Raising a lower bound one Pauli string at a time: 6 electrons in 4 orbitals of N-methylacetamide with its N–C3 bond stretched to 2.35 Å

N-methylacetamide (C₃H₇NO, SMILES CNC(C)=O, with its heavy atoms numbered from the left), with its N–C3 bond stretched from 1.35 to 2.35 Å. Its heavy atoms lie in the xy plane. Bond lengths in Å: C3–O 1.21. We keep 6 electrons in 4 localized RHF/6-31G orbitals, and freeze the other 34. Filled in the mean field: 1 = σ(N–C3), 2 = p(O), 3 = pz(N). Empty: 4 = σ*(N–C3–O).

With 3 up and 3 down electrons there are 16 determinants, which fit in 4 qubits. Qubits 1 and 2 say which orbital has no up electron, as 00, 10, 01 or 11 for orbitals 1 to 4, and qubits 3 and 4 say which has no down electron. In Pauli strings, with rounded coefficients in millihartree and without its constant or any very small terms, H is defined as the average of this sum and its image under the exchange of qubits 1 ↔ 3 and 2 ↔ 4:
44 X1 + 180 Z1 − 34 X2 + 393 Z2 − 54 X1X2 + 44 X1Z2 + 54 Y1Y2 + 34 Z1X2 − 111 Z1Z2 + 6 X1X3 − 14 X1Z3 + 107 Z1Z3 − 8 X1X4 + 52 Z1X4 − 101 Z1Z4 + 38 X2X4 − 40 X2Z4 + 35 Z2Z4 + 17 X1X2X3 − 81 X1X2Z3 − 3 X1Z2X3 − 14 X1Z2Z3 − 13 Y1Y2X3 + 81 Y1Y2Z3 − 18 Z1X2X3 − 52 Z1X2Z3 + 5 Z1Z2X3 + 49 Z1Z2Z3 − 6 X1X2X4 + 19 X1X2Z4 + 18 X1Z2X4 − 19 Y1Y2Z4 + 40 Z1X2Z4 + 46 Z1Z2X4 − 33 Z1Z2Z4 + 31 X1X2X3X4 + 13 X1X2X3Z4 − 61 Y1Y2X3X4 − 8 X1X2Z3Z4 + 6 X1Z2X3Z4 − 17 Y1Y2X3Z4 + 8 X1Z2Z3X4 + 5 X1Z2Z3Z4 + 31 Y1Y2Y3Y4 − 6 Y1Y2Z3X4 + 8 Y1Y2Z3Z4 + 38 Z1X2Z3X4 − 46 Z1X2Z3Z4 + 41 Z1Z2Z3Z4

E₀ is the lowest eigenvalue of this H. Its energy is linear in the moments, the expectation values of Pauli strings. As H is real, we can take the state to be real, so that strings with an odd number of Y's have moment zero. We also average the state over the exchange, so that a string and its image have the same moment. Minimizing ⟨H⟩ over all values of the moments that meet a chosen set of necessary conditions is a semidefinite program, and gives a lower bound (the moment or sum-of-squares hierarchy, or bootstrap).

The conditions that we impose are:
- Box bounds: every moment is within ±1.
- The square O†O has ⟨O†O⟩ ≥ 0 for every real combination O of the operators in a chosen basis, so that their moment matrix ⟨A†B⟩ is positive semidefinite. The basis can hold 1 and any string, times i if it has an odd number of Y's. Products follow from X² = Y² = Z² = 1, XY = iZ, YZ = iX and ZX = iY. A moment enters the program when it first appears in H or in a condition, so a larger basis can bring new unknowns. So we test a candidate on the known part of its matrix, leaving out the operators whose products with it are new moments.

This H is small enough to diagonalize, so we do that first. To make a trial state, we take the main kets of the exact lowest state, and optimize and round their amplitudes. This trial state, which we don't normalize, gives an upper bound. Its kets give the qubits in order, with Z = 1 on 0 and Z = −1 on 1.
ψ = 100|1111⟩ − 11|0000⟩ − 6|1010⟩ + 2|1000⟩ − 2|1100⟩ + 2|0010⟩ − 2|0011⟩
Its energy is U ≈ −635.773, and its correlation energy, counted from its first ket, is 17.8. By the gap we mean U minus the lower bound, and by a gain or loss a rise or fall of the lower bound. We also use E₀ to judge our progress and decide when to stop.

We start with these operators in the basis:
Basis: 1, X1, Z1, X2, Z2, X3, Z3, X4, Z4
The bound is then −1623.

At each step we look for single operators or small groups that would rule out the current minimizer, and shortlist them, mainly by cheap estimates that use ψ. We try each candidate by solving again, and keep the one that raises the bound most per operator. Those that we show or work through are picked afterwards: the winner, and a sample that favours large gains and violations. Choices are made before rounding, and ties or very near ties are broken arbitrarily. Gains, losses and computed bounds follow from the rounded gaps, so a very small gain or loss shows as zero. Moments, matrix entries, weights and other diagnostics are each rounded from unrounded values, so they can disagree in the last digits, or show as zero when small. Numbers are computed in floating point unless they are called proved. Proved bounds are rounded outwards, and the windows between them come from the printed numbers, as do percentages. By the minimizer we mean the optimal moments, taken near their analytic centre if they aren't unique.

In tables, O combines the new operators, and perhaps some already in the basis, so that its square has a negative average at the minimizer.

Steps 1 to 6, showing only what we keep:
step | gap | add | O | ⟨O†O⟩ | in ψ | gain
1 | 987 | Z1X2Z3Z4 | Z4 − Z1X2Z3Z4 + 1 | −3.0 | 1.1 | 211
2 | 776 | iX1Y2Z3 | iX1Y2Z3 − 0.7 Z1 + 0.7 X2 | −1.0 | 1.9 | 144
3 | 632 | Z2Z3Z4 | Z2 − Z2Z3Z4 + 1 | −2.7 | 1.0 | 129
4 | 503 | iX1Y2Y3Y4 | iX1Y2Y3Y4 − 0.7 Z1 + 0.6 X2 − 0.6 Z2Z3Z4 | −1.9 | 2.5 | 117
5 | 386 | iX1Y2 | iX1Y2 − 0.9 Z2Z3Z4 + 0.9 iX1Y2Y3Y4 | −2.0 | 2.4 | 96
6 | 290.3 | X2Z3X4 | X2Z3X4 − 0.8 iX1Y2Z3 + 0.6 Z1 − 0.6 iX1Y2 | −2.6 | 1.3 | 72.7

The dual solution is a certificate: it writes ⟨H⟩ as the bound plus nonnegative terms, such as weighted squares. A term's slack is its value in ψ, so the slacks add up to the gap and show where the bound, or ψ, falls short. In a tight certificate, an operator's square can therefore have a large weight only if the operator nearly annihilates ψ. A certificate's split into squares isn't unique, so squares that we quote in different places can come from different splits.

Step 7. The gap is 217.6. We try 50 candidates, and show 7.
(a) The minimizer has ⟨Y1Y2Z4⟩ = 1 (−0.04 in ψ; coefficient −19 in ⟨H⟩, counting every term with this moment), ⟨Y1Y2X3⟩ = 1 (0.00 in ψ; coefficient −13 in ⟨H⟩) and ⟨X1Z2⟩ = −0.12. For O = Y3Y4 − 0.7 X1 − 0.7 Z2,
⟨O†O⟩ = 1.98 − 1.4⟨Y1Y2X3⟩ − 1.4⟨Y1Y2Z4⟩ + 0.98⟨X1Z2⟩ = 1.98 − 1.40 − 1.40 − 0.12 = −0.94, against 2.0 in ψ.
Adding Y3Y4 would bring in the new moment ⟨Y1Y2X4⟩, and constrain ⟨Y1Y2Z4⟩ and ⟨Y1Y2X3⟩, whose box-bound terms have slack 20 + 13 = 33. It gains 36.3.
(b) The minimizer has ⟨Z1Z2Z3Z4⟩ = −0.33 (1.00 in ψ), ⟨Y1Y2Z3Z4⟩ = −1 (0.03 in ψ; coefficient 8 in ⟨H⟩), ⟨Z2⟩ = −0.90, ⟨X1X2⟩ = 0.14 and ⟨Z1Z2Z3⟩ = −0.87. For O = Z1Z3Z4 + 0.7 Z2 − 0.7 iX1Y2 + 0.9,
⟨O†O⟩ = 2.79 + 1.4⟨Z1Z2Z3Z4⟩ + 1.4⟨Y1Y2Z3Z4⟩ + 1.8⟨Z1Z2Z3⟩ − 0.98⟨X1X2⟩ + 1.26⟨Z2⟩ = 2.79 − 0.46 − 1.40 − 1.57 − 0.14 − 1.13 = −1.91, against 1.3 in ψ.
Adding Z1Z3Z4 would constrain ⟨Y1Y2Z4⟩ and ⟨Y1Y2Z3Z4⟩, whose box-bound terms have slack 20 + 8 = 28. It gains 68.1.
Gains from other candidates: iY2 → 47.3; X1X2 → 66.0; Z1Z4 → 60.7; iY1X2Z4 → 26.6; X1X2X3X4 → 30.5.
We keep Z1Z3Z4. To see why Z1Z3Z4 and Z1 go together, note that Z1Z3Z4|1111⟩ = Z1|1111⟩. So this ket of ψ is annihilated by Z1Z3Z4 − Z1. Its square averages to 0.016 in ψ, against 1.0 for Z1Z3Z4 alone. The new certificate has Z1Z3Z4 in the square of Z1 − 0.74 Z1Z3Z4 − 0.71 Z2 − 0.28 iX1Y2Z3 + …, with weight 45, and its cross terms with Z1Z3Z4 supply all of the coefficient −19 of ⟨Y1Y2Z4⟩ in ⟨H⟩.

Step 8. The gap is 149.5. We try 50 candidates, and show 7.
Terms with most slack, taking at most one from each block: the square of Z1 − 0.76 iX1Y2Z3 + 0.64 Z3 + 1.06 + … with weight 49 has 26; 18(1 − ⟨Z1X2X3⟩) has 18.
(a) The minimizer has ⟨X1X2X3⟩ = −1 (0.00 in ψ; coefficient 17 in ⟨H⟩), ⟨X1X2X3Z4⟩ = −1 (0.00 in ψ; coefficient 13 in ⟨H⟩) and ⟨Z2⟩ = −0.90. For O = Z2 + X1Z2X3X4 + 1,
⟨O†O⟩ = 3 + 2⟨X1X2X3⟩ + 2⟨Z2⟩ + 2⟨X1X2X3Z4⟩ = 3.00 − 2.00 − 1.80 − 2.00 = −2.80, against 1.1 in ψ.
Adding X1Z2X3X4 would constrain ⟨X1X2X3⟩, ⟨Y1Y2X3⟩, ⟨X1X2X3Z4⟩, ⟨X1X2X4⟩ and ⟨X1Z2X3⟩, whose box-bound terms have slack 17 + 13 + 13 + 6 + 3 = 52. It gains 56.2.
(b) The minimizer has ⟨Y1Y2Z3X4⟩ = 1 (0.04 in ψ; coefficient −6 in ⟨H⟩), ⟨X1X2X3X4⟩ = −0.66 (−0.22 in ψ; coefficient 31 in ⟨H⟩) and ⟨X2⟩ = −0.26. For O = iY1X2Y3Y4 − 0.7 Z1X2Z3Z4 + 0.6 X1 − 0.5 Z1Z3Z4,
⟨O†O⟩ = 2.1 + 1.4⟨X1X2X3⟩ − 1.2⟨Y1Y2Z3X4⟩ + ⟨X1X2X3X4⟩ + 0.7⟨X2⟩ = 2.10 − 1.40 − 1.20 − 0.66 − 0.18 = −1.34, against 1.8 in ψ.
Adding iY1X2Y3Y4 would bring in the new moments ⟨Y1X2Y3X4⟩, ⟨Y1X2Y3Z4⟩ and ⟨Y1X2Z3Y4⟩, and constrain ⟨X1X2X3⟩ and ⟨Y1Y2Z3X4⟩, whose box-bound terms have slack 17 + 6 = 23. It gains 26.8.
Gains from other candidates: X1X2 → 54.6; X1Z3 → 26.5; iY1X2X3 → 40.1; X1Y3Y4 → 28.1; X1X2X3X4 → 38.5.
We keep X1Z2X3X4.

Step 9. The gap is 93.3. We try 50 candidates, and show 11.
Terms with most slack: the square of Z1 − 0.71 iX1Y2Z3 + 0.7 Z3 + 1.24 + … with weight 32 has 27; 18(1 − ⟨Z1X2X3⟩) has 18.
(a) The minimizer has ⟨Z1X2X3⟩ = 1 (0.00 in ψ; coefficient −18 in ⟨H⟩) and ⟨Z2Z4⟩ = 0.79. For O = Z2Z3Z4 + 0.8 Z1Y2Y3Z4 − 0.6 Z3,
⟨O†O⟩ = 2 − 1.6⟨Z1X2X3⟩ − 1.2⟨Z2Z4⟩ = 2.00 − 1.60 − 0.95 = −0.55, against 0.81 in ψ.
Adding Z1Y2Y3Z4 would bring in 5 new moments. It gains 14.1.
(b) The minimizer has ⟨Z1Z2⟩ = 0.69, ⟨X2X4⟩ = −0.42, ⟨X1X2Z3⟩ = 0.17 and ⟨X1X2Z4⟩ = −0.25. For O = X1X2 − X2Z3X4 − 0.8 Z3 + 0.6 Z4,
⟨O†O⟩ = 3 − 2⟨Z1X2X3⟩ − 1.6⟨X1X2Z3⟩ + 1.2⟨X1X2Z4⟩ + 1.6⟨X2X4⟩ − 0.96⟨Z1Z2⟩ = 3.00 − 2.00 − 0.27 − 0.30 − 0.67 − 0.66 = −0.90, against 1.8 in ψ.
Adding X1X2 gains 29.6.
Gains from other candidates: Z1X3 → 22.2; Y1Y4 → 10.2; iY2X4 → 23.0; Z3Z4 → 24.1; iZ1Y2X3 → 20.0; iX1Y2Z4 → 13.3; Z1X3Z4 → 16.5; iX1X2X3Y4 → 13.7; X1X2Z3Z4 → 20.3.
We keep X1X2. Note that X1X2|1111⟩ = −iX1Y2Z3|1111⟩. So this ket of ψ is annihilated by X1X2 + iX1Y2Z3. Its square averages to 0.019 in ψ, against 1.0 for X1X2 alone. The new certificate has X1X2 in the square of Z1 − 0.92 X1X2 − 0.63 Z1Z3Z4 − 0.6 iX1Y2Z3 + 0.32 X2Z3X4 + …, with weight 30, and its cross terms with X1X2 supply all of the coefficient −18 of ⟨Z1X2X3⟩ in ⟨H⟩.

If a square averages to −v at the minimizer, forcing it up to zero should raise the bound by about kv²/2, where k is its stiffness. A new operator often gains more than that, since it allows other squares too. One extra solve gives the stiffness of every square: 1/k = gᵀ(∇²Φ)⁻¹g, where g is the gradient of that average with respect to the independent moments, and Φ = −μ Σ log det is the interior-point solver's barrier, summed over the blocks and scalar inequalities, at the central path's point with μ = gap/200. These estimates can be a poor guide, so we leave them out at steps where box bounds account for much of the gap.

Step 10. The gap is 63.7. We try 51 candidates, and show 12.
Terms with most slack: the square of iX1Y2Y3Y4 − 0.84 Z2Z3Z4 + 0.72 Z4 − 0.89 + … with weight 19 has 21; 6.0(1 − ⟨Y1Y2Z3X4⟩) has 6; 5.0(1 + ⟨Z1Z2X3⟩) has 5.
(a) The minimizer has ⟨Z1Z2X3⟩ = −1 (0.00 in ψ; coefficient 5 in ⟨H⟩), ⟨X1X3⟩ = −0.78 (0.01 in ψ; coefficient 6 in ⟨H⟩) and ⟨Z1⟩ = −0.72. For O = X1 + Z3Z4 + 0.6 X3 + 0.5 Z1Z3Z4,
⟨O†O⟩ = 2.61 + 2⟨Z1Z2X3⟩ + 1.2⟨X1X3⟩ + ⟨Z1⟩ = 2.61 − 2.00 − 0.94 − 0.72 = −1.05, against 1.6 in ψ.
Adding Z3Z4 would give the enlarged matrix the lowest eigenvalue −0.59, whose eigenvector's square has stiffness 88, which suggests a gain of 15. It gains 17.5.
(b) The minimizer has ⟨Z2⟩ = −0.89 and ⟨X1Z3⟩ = 0.26. For O = Z2X3 + 0.7 Z1 + 0.6 X3,
⟨O†O⟩ = 1.85 + 1.4⟨Z1Z2X3⟩ + 1.2⟨Z2⟩ + 0.84⟨X1Z3⟩ = 1.85 − 1.40 − 1.07 + 0.22 = −0.40, against 0.69 in ψ.
Adding Z2X3 would bring in the new moments ⟨X1Z2Z4⟩, ⟨Y1X2Y4⟩ and ⟨Y1Z2Z3Y4⟩, and give eigenvalue −0.53 and stiffness 77, so we expect 11. It gains 8.2.
Gains from other candidates: iY2 → 22.2; X1Z2 → 14.5; iY1Z2 → 6.7; X1Z3 → 9.6; X1Z2Z3 → 12.8; iY1Y3Y4 → 7.3; Z1X3Z4 → 18.8; X2Y3Y4 → 7.1; X1Z2Z3Z4 → 9.5; iZ1X2Y3X4 → 6.2.
We keep iY2. Note that iY2|1111⟩ = X2|1111⟩. So this ket of ψ is annihilated by iY2 − X2. Its square averages to 0.066 in ψ, against 1.0 for iY2 alone. The new certificate has iY2 in the square of X2 − 0.91 iY2 − 0.36 X1Z2X3X4 + 0.15 iX1Y2Z3 + …, with weight 49, and its cross terms with iY2 supply −13 of the coefficient −14 of ⟨X1Z3⟩ in ⟨H⟩.

Step 11. The gap is 41.5. We try 50 candidates, and show 9.
Terms with most slack: the square of Z4 + 0.69 iX1Y2 + 0.69 iX1Y2Y3Y4 + 0.65 iX1Y2Z3 + … with weight 18 has 13; 6.0(1 − ⟨Y1Y2Z3X4⟩) has 6.
(a) The minimizer has ⟨X1Y2Y3X4⟩ = −0.27 (0.22 in ψ; coefficient 0 in ⟨H⟩), ⟨Z1⟩ = −0.83, ⟨Z2⟩ = −0.90 and ⟨Y1Y2Y3Y4⟩ = −0.27. For O = Z4 + 0.9 iX1Y2Y3Y4 + 0.9 Y1Y2Y3Y4 + 1,
⟨O†O⟩ = 3.62 + 1.8⟨X1Y2Y3X4⟩ + 2⟨Z2⟩ + 1.62⟨Z1⟩ + 1.8⟨Y1Y2Y3Y4⟩ = 3.62 − 0.49 − 1.80 − 1.34 − 0.49 = −0.50, against 0.11 in ψ.
Adding Y1Y2Y3Y4 gains 13.8.
(b) The minimizer has ⟨Y1Y2Z3X4⟩ = 1 (0.04 in ψ; coefficient −6 in ⟨H⟩) and ⟨X1Z2X3Z4⟩ = −0.31. For O = Z1X3Z4 − 0.8 X2Z3X4 + 0.8 iX1Y2Y3Y4,
⟨O†O⟩ = 2.28 − 3.2⟨Y1Y2Z3X4⟩ + 1.28⟨X1Z2X3Z4⟩ = 2.28 − 3.20 − 0.40 = −1.32, against 2.2 in ψ.
Adding Z1X3Z4 would bring in the new moment ⟨Y1Z2Y4⟩. It gains 10.3.
Gains from other candidates: iY1Z2 → 9.4; Z1X3 → 12.4; Z2X3 → 8.8; Z1X2X3 → 8.4; Y1Y2X4 → 6.4; iZ1Y3Z4 → 5.0; Z1Z2X3Z4 → 10.3.
We keep Y1Y2Y3Y4. Note that Y1Y2Y3Y4|1111⟩ = −iX1Y2Y3Y4|1111⟩. So this ket of ψ is annihilated by Y1Y2Y3Y4 + iX1Y2Y3Y4. Its square averages to 0.051 in ψ, against 1.0 for Y1Y2Y3Y4 alone. The new certificate has Y1Y2Y3Y4 in the square of iX1Y2Y3Y4 + 0.93 Y1Y2Y3Y4 + 0.84 iX1Y2 + 0.61 iX1Y2Z3 + …, with weight 20, and its cross terms with Y1Y2Y3Y4 supply 32 of the coefficient 81 of ⟨Y1Y2Z3⟩ in ⟨H⟩.

Step 12. The gap is 27.71. We try 50 candidates, and show 12.
Terms with most slack: the square of Z3 + 0.83 Z1 − 0.79 Z4 − 0.73 iX1Y2Z3 + … with weight 13 has 8; 6.0(1 − ⟨Y1Y2Z3X4⟩) has 6.
(a) The minimizer has ⟨Z1Z2X3⟩ = −1 (0.00 in ψ; coefficient 5 in ⟨H⟩), ⟨Z2Z4⟩ = 0.87 and ⟨X1Z2Z3⟩ = 0.04. For O = Z2Z3Z4 + 0.8 iZ1Y3Z4 − 0.7 Z3,
⟨O†O⟩ = 2.13 + 1.6⟨Z1Z2X3⟩ − 1.4⟨Z2Z4⟩ − 1.12⟨X1Z2Z3⟩ = 2.13 − 1.60 − 1.22 − 0.04 = −0.73, against 0.73 in ψ.
Adding iZ1Y3Z4 would bring in 4 new moments. It gains 4.26.
(b) The minimizer has ⟨Y1Y2Z3X4⟩ = 1 (0.04 in ψ; coefficient −6 in ⟨H⟩), ⟨Z2⟩ = −0.93 and ⟨X1Z2Z3Z4⟩ = −0.04. For O = X1Z2 + 0.6 X1 + 0.6 Z2Z3Z4 − 0.6 Y1Y2Y3Y4,
⟨O†O⟩ = 2.08 + 1.2⟨Z2⟩ + 1.2⟨Z1Z2X3⟩ − 1.2⟨Y1Y2Z3X4⟩ + 0.72⟨X1Z2Z3Z4⟩ = 2.08 − 1.12 − 1.20 − 1.20 − 0.03 = −1.47, against 0.87 in ψ.
Adding X1Z2 would bring in the new moments ⟨X1Z2Z4⟩ and ⟨Y1Y2X4⟩. It gains 10.92.
Gains from other candidates: X1Z3 → 9.77; Z1X3 → 10.86; Z2X3 → 6.53; Z1X3Z4 → 10.47; X2X3X4 → 5.12; iX1Y2Z3X4 → 5.95; iX1Y2Z3Z4 → 5.40; iY1Y2Y3X4 → 5.44; iZ1X2Y3X4 and Z1Y2Y3X4 → 10.06; Z1Z2X3Z4 → 9.30.
We keep X1Z2. Note that X1Z2|1111⟩ = −X1|1111⟩. So this ket of ψ is annihilated by X1Z2 + X1. Its square averages to 0.066 in ψ, against 1.0 for X1Z2 alone. The new certificate has X1Z2 in the square of X1 + 0.86 X1Z2 + 0.53 X1X2 − 0.49 iX1Y2 + …, with weight 15.

Step 13. The gap is 16.79. We try 51 candidates, and show 7.
(a) The minimizer has ⟨X1Z2X3⟩ = 0.79 (0.01 in ψ; coefficient −3 in ⟨H⟩), ⟨Z1⟩ = −0.89, ⟨Z1Z2⟩ = 0.87 and ⟨X1Z2X3Z4⟩ = −0.07. For O = Y1Y2Y3Y4 + iZ1Y2Z3X4 + 0.6 X2Z3X4 + 0.6 iX1Y2Y3Y4,
⟨O†O⟩ = 2.72 − 2⟨X1Z2X3⟩ + 1.2⟨Z1⟩ − 1.2⟨Z1Z2⟩ − 0.72⟨X1Z2X3Z4⟩ = 2.72 − 1.58 − 1.07 − 1.04 + 0.05 = −0.92, against 0.32 in ψ.
Adding iZ1Y2Z3X4 would bring in the new moments ⟨Y1X2Y3⟩, ⟨Y1X2Z3Y4⟩ and ⟨Z1Y2Z3Y4⟩, and give eigenvalue −0.54 and stiffness 57, so we expect 8.3. It gains 9.98.
(b) The minimizer has ⟨X1X3⟩ = −0.89 (0.01 in ψ; coefficient 6 in ⟨H⟩). For O = Z1 + X1X3 + 1.4,
⟨O†O⟩ = 3.96 + 2.8⟨Z1⟩ + 2.8⟨X1X3⟩ = 3.96 − 2.49 − 2.49 = −1.02, against 1.3 in ψ.
Adding X1X3 would bring in 5 new moments, and give eigenvalue −0.59 and stiffness 22, so we expect 3.8. It gains 3.15.
Gains from other candidates: iY3 → 4.40; iY1X3 → 3.84; Z1X2Z3 → 8.78; X1Z2X3Z4 → 3.22; Z1X2Z3X4 → 8.06.
We keep iZ1Y2Z3X4.

Step 14. The gap is 6.81. We try 50 candidates, and show 7.
Terms with most slack: the square of Z2 − 0.88 X2 − 0.79 iX1Y2Y3Y4 + 0.98 + … with weight 22 has 2.5.
The off-diagonal moments that lower the minimizer's energy most, relative to ψ, are ⟨Z1X2X3⟩ = 0.23 (0.00 in ψ; coefficient −18 in ⟨H⟩), ⟨Y1Y2Z3⟩ = −0.09 (−0.04 in ψ; coefficient 81 in ⟨H⟩) and ⟨Z1X2Z3⟩ = 0.08 (0.00 in ψ; coefficient −52 in ⟨H⟩).
add | lowest eigenvector of the enlarged matrix | eigenvalue −v | eigenvector's square in ψ | k | kv²/2 | gain
Z1X2 | 0.6 Z1X2 − 0.4 X2Z3X4 − 0.4 iZ1Y2Z3X4 − 0.3 Z3 + … | −0.15 | 0.065 | 140 | 1.6 | 1.76
Z1Z3 | 0.6 Z1Z3 + 0.3 Z1 − 0.2 iX1Y2Y3Y4 + 0.5 + … | −0.13 | 0.010 | 190 | 1.6 | 3.24
Z2X3 | 0.5 X1Z2 + 0.5 Z2X3 + 0.5 X1 + 0.5 X3 + … | −0.20 | 0.058 | 100 | 2.0 | 1.05
iZ2Y3 | 0.4 X3 + 0.4 iZ2Y3 + 0.4 X1 + 0.4 iZ1Y2Z3X4 + … | −0.11 | 0.065 | 240 | 1.5 | 1.01
Z2Z3 | 0.6 Z2Z3 − 0.3 iX1Y2Y3Y4 + 0.3 Z2 + 0.4 + … | −0.12 | 0.016 | 210 | 1.5 | 2.73
iY1X3X4 | 0.5 iY1X3X4 + 0.4 X2Z3X4 + 0.4 X1Z2X3X4 + 0.3 iZ1Y2Z3X4 + … | −0.24 | 0.024 | 37 | 1.1 | 1.40
iX1X2Y3X4 | 0.6 iX1X2Y3X4 + 0.5 X2Z3X4 + 0.4 iZ1Y2Z3X4 + 0.3 iX1Y2Y3Y4 + … | −0.18 | 0.044 | 190 | 3.1 | 1.70
We keep Z1Z3.

Step 15. The gap is 3.57. We try 51 candidates, and show 6.
Off the diagonal, the energy is lowered most by ⟨X1X3⟩ = −0.37 (0.01 in ψ; coefficient 6 in ⟨H⟩), ⟨Z1Z2X4⟩ = −0.05 (0.00 in ψ; coefficient 46 in ⟨H⟩), ⟨Z1X2Z4⟩ = −0.05 (0.00 in ψ; coefficient 40 in ⟨H⟩) and ⟨X2Z4⟩ = 0.04 (0.00 in ψ; coefficient −40 in ⟨H⟩).
add | eigenvector | −v | in ψ | k | kv²/2 | gain
Z2X3 | 0.5 X3 + 0.5 Z2X3 + 0.5 X1 + 0.5 X1Z2 + … | −0.18 | 0.062 | 68 | 1.1 | 0.69
iY3Z4 | 0.5 X3 + 0.5 iY3Z4 + 0.4 X1 + 0.3 X1Z2 + … | −0.13 | 0.047 | 140 | 1.2 | 1.34
Z1Z2X3 | 0.6 X3 − 0.5 Z1Z2X3 + 0.4 X1 + 0.3 X1Z2 + … | −0.12 | 0.051 | 120 | 0.86 | 1.16
X2X3X4 | 0.6 X1 + 0.5 X1Z2 + 0.2 X2X3X4 − 0.3 + … | −0.029 | 0.045 | 1400 | 0.59 | 0.84
Z2X3Z4 | 0.5 X3 − 0.5 Z2X3Z4 + 0.4 X1 + 0.3 X1Z2 + … | −0.14 | 0.022 | 110 | 1.1 | 1.36
iY1Y2Y3X4 | 0.6 iY1Y2Y3X4 − 0.5 iZ1Y2Z3X4 − 0.4 X2Z3X4 − 0.3 iX1Y2Y3Y4 + … | −0.16 | 0.037 | 150 | 1.9 | 1.61
We keep iY1Y2Y3X4. The new certificate has iY1Y2Y3X4 in the square of Z3 + 0.85 Z1 − 0.82 Z4 − 0.4 iY1Y2Y3X4 + …, with weight 23.

Step 16. The gap is 1.964. We try 50 candidates, and show 8.
add | eigenvector | −v | in ψ | k | kv²/2 | gain
Z1X2 | 0.6 Z1X2 − 0.3 iY1Y2Y3X4 + 0.3 Z1Z3Z4 − 0.2 X2Z3X4 + … | −0.025 | 0.0083 | 640 | 0.20 | 0.469
X3Z4 | 0.5 X3Z4 + 0.5 X3 − 0.4 X2 − 0.3 iX1Y2Y3Y4 + … | −0.054 | 0.013 | 160 | 0.23 | 0.629
iY3Z4 | 0.5 X3 + 0.5 iY3Z4 − 0.3 iX1Y2Y3Y4 − 0.3 Z1X2Z3Z4 + … | −0.067 | 0.015 | 84 | 0.19 | 0.590
iY1Z2X3 | 0.5 iY1Y2Y3X4 + 0.5 Z1 − 0.3 iX1Y2Y3Y4 − 0.2 iY1Z2X3 + … | −0.019 | 0.014 | 1700 | 0.31 | 0.463
Z1X3Z4 | 0.5 X3 − 0.5 Z1X3Z4 − 0.4 iX1Y2Y3Y4 + 0.4 iY1Y2Y3X4 + … | −0.077 | 0.018 | 52 | 0.15 | 0.406
iY2Z3X4 | 0.5 iY2Z3X4 − 0.5 iX1Y2Z3 + 0.3 iZ1Y2Z3X4 − 0.3 X1X2 + … | −0.050 | 0.014 | 280 | 0.35 | 0.724
Y1Z2Y3Z4 | 0.5 iY1Y2Y3X4 − 0.4 iX1Y2Y3Y4 − 0.3 Z1Z3Z4 − 0.2 Y1Z2Y3Z4 + … | −0.016 | 0.012 | 2100 | 0.27 | 0.325
Z1X2Z3X4 | 0.4 Z1X2Z3X4 − 0.4 Z3 − 0.3 Z1 − 0.3 iY1Y2Y3X4 + … | −0.019 | 0.0056 | 2200 | 0.40 | 0.586
We keep iY2Z3X4.

Step 17. The gap is 1.240. We try 51 candidates, and show 10.
Terms with most slack: the square of Z3 + 0.76 X2 − 0.65 X1X2 + 0.64 + … with weight 30 has 0.40.
add | eigenvector | −v | in ψ | k | kv²/2 | gain
iY4 | 0.5 iY4 − 0.5 X4 + 0.4 iX1Y2Z3 + 0.4 X1X2 + … | −0.049 | 0.016 | 120 | 0.14 | 0.210
Z1X3 | 0.5 X3 + 0.5 Z1X3 − 0.5 iZ1Y2Z3X4 − 0.4 iY2Z3X4 + … | −0.11 | 0.026 | 13 | 0.079 | 0.160
X1Z4 | 0.6 X1Z4 − 0.5 iX1Y2Y3Y4 − 0.3 X1Z2 − 0.3 iY2Z3X4 + … | −0.087 | 0.018 | 26 | 0.10 | 0.208
Z2Z3 | 0.6 Z2Z3 + 0.5 Z2Z3Z4 − 0.3 iX1Y2Y3Y4 − 0.3 Y1Y2Y3Y4 + … | −0.0094 | 0.0028 | 4800 | 0.21 | 0.462
Z2Z4 | 0.5 Z2Z4 + 0.4 Z2 − 0.3 iX1Y2Z3 + 0.3 + … | −0.010 | 0.0028 | 3300 | 0.17 | 0.390
X3Z4 | 0.5 X3 + 0.5 X3Z4 − 0.4 iY2Z3X4 − 0.4 iX1Y2Y3Y4 + … | −0.072 | 0.020 | 46 | 0.12 | 0.286
Z1Z2X4 | 0.4 X4 − 0.4 Z1Z2X4 − 0.3 Z1Z3 − 0.3 Z4 + … | −0.0074 | 0.0038 | 930 | 0.025 | 0.324
iZ2Y3Z4 | 0.5 X3 − 0.5 iZ2Y3Z4 + 0.5 iY1Y2Y3X4 − 0.4 iX1Y2Y3Y4 + … | −0.11 | 0.022 | 19 | 0.11 | 0.233
Y1Y2Z3Z4 | 0.5 Z4 + 0.5 Y1Y2Z3Z4 − 0.4 Z3 + 0.3 X1X2 + … | −0.012 | 0.0043 | 3000 | 0.22 | 0.374
Y1Z2X3Y4 | 0.5 Y1Z2X3Y4 + 0.5 X1Z2X3X4 + 0.5 X1X2 + 0.3 Z2 + … | −0.056 | 0.012 | 95 | 0.15 | 0.271
We keep Z2Z3.

Step 18. The gap is 0.778. We try 51 candidates, and show 8.
Terms with most slack: the square of Z1Z3 + 0.84 Z1Z3Z4 + 0.42 Z2Z3Z4 + 0.41 Z4 + … with weight 35 has 0.29.
add | eigenvector | −v | in ψ | k | kv²/2 | gain
X1Z3 | 0.5 X1Z3 + 0.5 Y1Y2Y3Y4 + 0.4 iY1Y2Y3X4 − 0.3 X1Z2 + … | −0.050 | 0.0042 | 80 | 0.10 | 0.152
X1Z4 | 0.6 X1Z4 − 0.5 iX1Y2Y3Y4 − 0.4 X1Z2 − 0.3 iY2Z3X4 + … | −0.072 | 0.016 | 18 | 0.047 | 0.136
Z1X3X4 | 0.5 iX1Y2 + 0.5 X2 + 0.3 iX1Y2Z3 + 0.1 Z1X3X4 + … | −0.0066 | 0.0025 | 3900 | 0.085 | 0.147
Z1X3Z4 | 0.5 X3 − 0.5 Z1X3Z4 − 0.5 iX1Y2Y3Y4 + 0.4 iY1Y2Y3X4 + … | −0.088 | 0.014 | 19 | 0.074 | 0.120
iZ2Y3Z4 | 0.5 iX1Y2Y3Y4 + 0.5 iZ2Y3Z4 − 0.5 X3 − 0.5 iY1Y2Y3X4 + … | −0.10 | 0.020 | 15 | 0.075 | 0.128
Y1Y2Z3Z4 | 0.5 Y1Y2Z3Z4 + 0.4 X1X2 − 0.4 X2 − 0.4 Z3 + … | −0.0052 | 0.0030 | 8800 | 0.12 | 0.228
iZ1Y2Z3Z4 | 0.6 iZ1Y2Z3Z4 − 0.5 Z1X2Z3Z4 + 0.3 X1X2 + 0.2 iX1Y2Y3Y4 + … | −0.0075 | 0.0018 | 4700 | 0.13 | 0.284
iZ1Z2Y3Z4 | 0.5 X3 + 0.5 iZ1Z2Y3Z4 − 0.4 iX1Y2Y3Y4 − 0.4 iZ1Y2Z3X4 + … | −0.071 | 0.0034 | 39 | 0.10 | 0.126
We keep iZ1Y2Z3Z4. The new certificate has iZ1Y2Z3Z4 in the square of Z1X2Z3Z4 − 0.97 iZ1Y2Z3Z4 − 0.46 X1X2 − 0.45 Z1Z3Z4 + …, with weight 39.

Step 19. The gap is 0.494. We try 51 candidates, and show 10.
Terms with most slack: the square of Z1Z3Z4 − 0.8 Z1X2Z3Z4 + 0.73 Z1Z3 − 0.7 Z2 + … with weight 26 has 0.21.
add | eigenvector | −v | in ψ | k | kv²/2 | gain
iY1X4 | 0.5 X1X2 + 0.4 iZ1Y2Z3Z4 + 0.4 iX1Y2Z3 + 0.09 iY1X4 + … | −0.0051 | 0.0023 | 2500 | 0.033 | 0.139
iY1X4, iX1Z2Z3Y4 | 0.5 iY1X4 − 0.5 iX1Z2Z3Y4 + 0.3 iY2 − 0.3 Z1X2Z3Z4 + … | −0.036 | 0.0011 | 49 | 0.032 | 0.153
iY1Z4 | 0.5 iY1Z4 − 0.4 iZ1Y2Z3X4 + 0.4 Y1Y2Y3Y4 + 0.3 X1 + … | −0.040 | 0.0054 | 19 | 0.015 | 0.073
Z2Z4 | 0.5 Z2Z4 + 0.5 iZ1Y2Z3X4 + 0.3 Z4 + 0.3 + … | −0.0018 | 0.0015 | 17000 | 0.028 | 0.042
iY1X2Z3 | 0.5 X1X2 + 0.5 iY1X2Z3 + 0.3 iZ1Y2Z3Z4 − 0.2 Z1 + … | −0.0034 | 0.00069 | 7700 | 0.045 | 0.140
X1Z2X4 | 0.5 X1X2 + 0.5 iX1Y2Z3 + 0.3 Z2Z3Z4 − 0.07 X1Z2X4 + … | −0.0024 | 0.0019 | 27000 | 0.078 | 0.093
iY1Y3Y4 | 0.5 iY1Y3Y4 + 0.5 iX1Y2Z3 − 0.5 X1Z2X3X4 + 0.3 X1X2 + … | −0.024 | 0.0044 | 72 | 0.021 | 0.059
Z1X3Z4 | 0.5 X3 − 0.5 Z1X3Z4 − 0.5 iX1Y2Y3Y4 + 0.4 iY1Y2Y3X4 + … | −0.045 | 0.0089 | 18 | 0.018 | 0.047
iY1Z2Z3X4 | 0.5 X1X2 + 0.5 iX1Y2Z3 + 0.3 Z4 + 0.08 iY1Z2Z3X4 + … | −0.0029 | 0.0015 | 7200 | 0.030 | 0.073
Z1Z2Z3Z4 | 0.6 Z1Z2Z3Z4 + 0.5 iZ1Y2Z3X4 + 0.3 X2Z3X4 − 0.3 Z2Z3 + … | −0.0023 | 0.0011 | 20000 | 0.053 | 0.083
We keep iY1X2Z3. The new certificate has iY1X2Z3 in the square of Z3 − 0.95 X1X2 − 0.74 iY1X2Z3 + 0.69 Z2 + 0.99 + …, with weight 23, and its cross terms with iY1X2Z3 supply 23 of the coefficient 81 of ⟨Y1Y2Z3⟩ in ⟨H⟩.

With 19 operators added, the bound is −636.127 and the gap is 0.354. We stop here, because little is left to gain in this way.

Putting every allowed operator into the basis would leave a gap of 0.295.

The sum-of-squares certificate for the conditions that we chose, rounded to rational numbers and verified in exact arithmetic, proves E₀ ≥ −636.127. These are some of its main squares:
weight | operator | slack
77 | Z1Z3 + 0.68 Z1Z3Z4 + 0.47 Z1 − 0.3 iX1Y2Y3Y4 + … | 0.061
47 | Z2 + 0.54 Z4 − 0.43 X2 + 0.92 + … | 0.064
40 | Z3 + 0.88 Z1 − 0.82 Z1Z3Z4 + 0.65 Z1X2Z3Z4 + … | 0.154
25 | iY2 − 0.86 X2 + 0.35 iZ1Y2Z3Z4 − 0.61 + … | 0.036
13 | Z2Z3Z4 + 0.81 Z2Z3 − 0.67 iX1Y2Y3Y4 − 0.58 Y1Y2Y3Y4 + … | 0.029
8.6 | iZ1Y2Z3Z4 − 0.9 Z1X2Z3Z4 + 0.47 iX1Y2Y3Y4 + 0.38 X2Z3X4 + … | 0.012

With the trial state, we have proved −636.127 ≤ E₀ ≤ −635.772, a window of 0.355, or 2.0% of ψ's correlation energy. Our earlier diagonalization gave E₀ ≈ −636.067, so the lower bound is off by 0.060 and the upper by 0.295.